A sum of squares for the Majorana–Hubbard model on an infinite comb

The γᵢ are Hermitian, with γᵢγⱼ + γⱼγᵢ = 2δᵢⱼ, and both fermion parities are allowed. A string is a Hermitian product such as iγ₁γ₂, and squares to 1. H is the sum of h over all shifts of the site numbers by multiples of 2. Enclose the ground-state energy per cell, e₀, for
  (a) h = iγ₁γ₂ + 3iγ₁γ₃ + 2γ₁γ₂γ₃γ₄
  (b) h = iγ₁γ₂ + iγ₁γ₃ + 3γ₁γ₃γ₅γ₆

Bounds are rounded outwards (lower ones down, upper ones up). Unless stated otherwise, percentages come from the rounded numbers as printed.

(a) Giving each term its own lowest eigenvalue, e₀ ≥ −6. The aim is to write the energy as a constant plus squares A†A, whose means cannot be negative. H is unchanged by shifts. Average the ground state over them, and write ≃ between operators that then have equal means. Take
  A₁ = 3γ₃γ₄γ₅γ₆ − γ₃γ₇ + 2iγ₄γ₆ − 2γ₁γ₂γ₅γ₆
    A₁†A₁ = 18 + 6γ₄γ₅γ₆γ₇ + 12iγ₃γ₅ + 12γ₁γ₂γ₃γ₄ ≃ 18 + 6γ₂γ₃γ₄γ₅ + 12iγ₁γ₃ + 12γ₁γ₂γ₃γ₄
  A₂ = 9 + 3iγ₁γ₃ + 4iγ₃γ₄ + 3iγ₃γ₅ + 4γ₃γ₄γ₅γ₆ − iγ₂γ₄
    A₂² = 132 + 54iγ₁γ₃ + 72iγ₃γ₄ + 54iγ₃γ₅ + 72γ₃γ₄γ₅γ₆ − 18iγ₂γ₄ − 6γ₁γ₂γ₃γ₄ − 32iγ₅γ₆ + 24iγ₄γ₆ − 6γ₂γ₃γ₄γ₅ ≃ 132 + 108iγ₁γ₃ + 40iγ₁γ₂ + 66γ₁γ₂γ₃γ₄ + 6iγ₂γ₄ − 6γ₂γ₃γ₄γ₅
Let W = A₁†A₁ + A₂², and compare it with the energy term by term:
operator | coefficient in W | in 40h
iγ₁γ₂ | 40 | 40
iγ₁γ₃ | 12 + 108 = 120 | 120
γ₁γ₂γ₃γ₄ | 12 + 66 = 78 | 80
γ₂γ₃γ₄γ₅ | 6 − 6 = 0 | 0
iγ₂γ₄ | 6 | 0
1 | 18 + 132 = 150 | 0
So 40h ≃ W − 150 + 2γ₁γ₂γ₃γ₄ − 6iγ₂γ₄. As ⟨W⟩ ≥ 0 and no string's mean exceeds 1 in size, e₀ ≥ (−150 − 2 − 6)/40 = −3.95.

For an upper bound, start from the state with iγ₁γ₂ = −1, repeated every two sites. With c = cos θ and s = sin θ, U = exp(iθG/2) has U†PU = cP + i·sPG if P anticommutes with G. Apply U, with all its repeats, for
  G = iγ₁γ₄, c₁ = 12/13, s₁ = 5/13
Only products of the fixed strings have nonzero means in the starting state, so ⟨iγ₁γ₂⟩ = ⟨γ₁γ₂γ₃γ₄⟩ = −c₁² = −144/169, ⟨iγ₁γ₃⟩ = −c₁s₁ = −60/169. This gives ⟨h⟩ = −144/169 + 3·(−60/169) + 2·(−144/169) = −612/169 ≤ −3.6213.

Hence −3.95 ≤ e₀ ≤ −3.6213, a gap of 9.1% of the trial energy's depth below the spectrum's mean (at 0). A ring of 16 sites gives −3.671 (uncertified). Of the unrounded lower bound's slack in that ring, in shares rounded to add up, the squares in turn hold 24%, 41%, and the leftover terms 35%.

(b) Term by term, e₀ ≥ −5. Average as before. Take
  A₁ = 6 + 3γ₁γ₃γ₅γ₆ + 2iγ₃γ₅ + 2iγ₅γ₆ + iγ₅γ₇ + 2γ₅γ₇γ₉γ₁₀ + iγ₅γ₁₀
    A₁² = 59 + 36γ₁γ₃γ₅γ₆ + 24iγ₃γ₅ + 24iγ₅γ₆ + 12iγ₅γ₇ + 24γ₅γ₇γ₉γ₁₀ + 12iγ₅γ₁₀ − 12iγ₁γ₆ − 12iγ₁γ₃ − 4iγ₉γ₁₀ − 4iγ₇γ₉ ≃ 59 + 60γ₁γ₃γ₅γ₆ + 20iγ₁γ₃ + 20iγ₁γ₂
Let W = A₁²:
operator | in W | in 20h
iγ₁γ₂ | 20 | 20
iγ₁γ₃ | 20 | 20
γ₁γ₃γ₅γ₆ | 60 | 60
1 | 59 | 0
So 20h ≃ W − 59. As ⟨W⟩ ≥ 0, e₀ ≥ −2.95.

For an upper bound, start from the state with iγ₁γ₂ = −1, repeated every two sites. Apply U, with all its repeats, for
  G = iγ₁γ₄, c₁ = 4/5, s₁ = 3/5
Then ⟨iγ₁γ₂⟩ = −c₁² = −16/25, ⟨iγ₁γ₃⟩ = ⟨γ₁γ₃γ₅γ₆⟩ = −c₁s₁ = −12/25. This gives ⟨h⟩ = −16/25 − 12/25 + 3·(−12/25) = −2.56.

Hence −2.95 ≤ e₀ ≤ −2.56, a gap of 15% of the trial energy's depth below the spectrum's mean (at 0). A ring of 16 sites gives −2.744.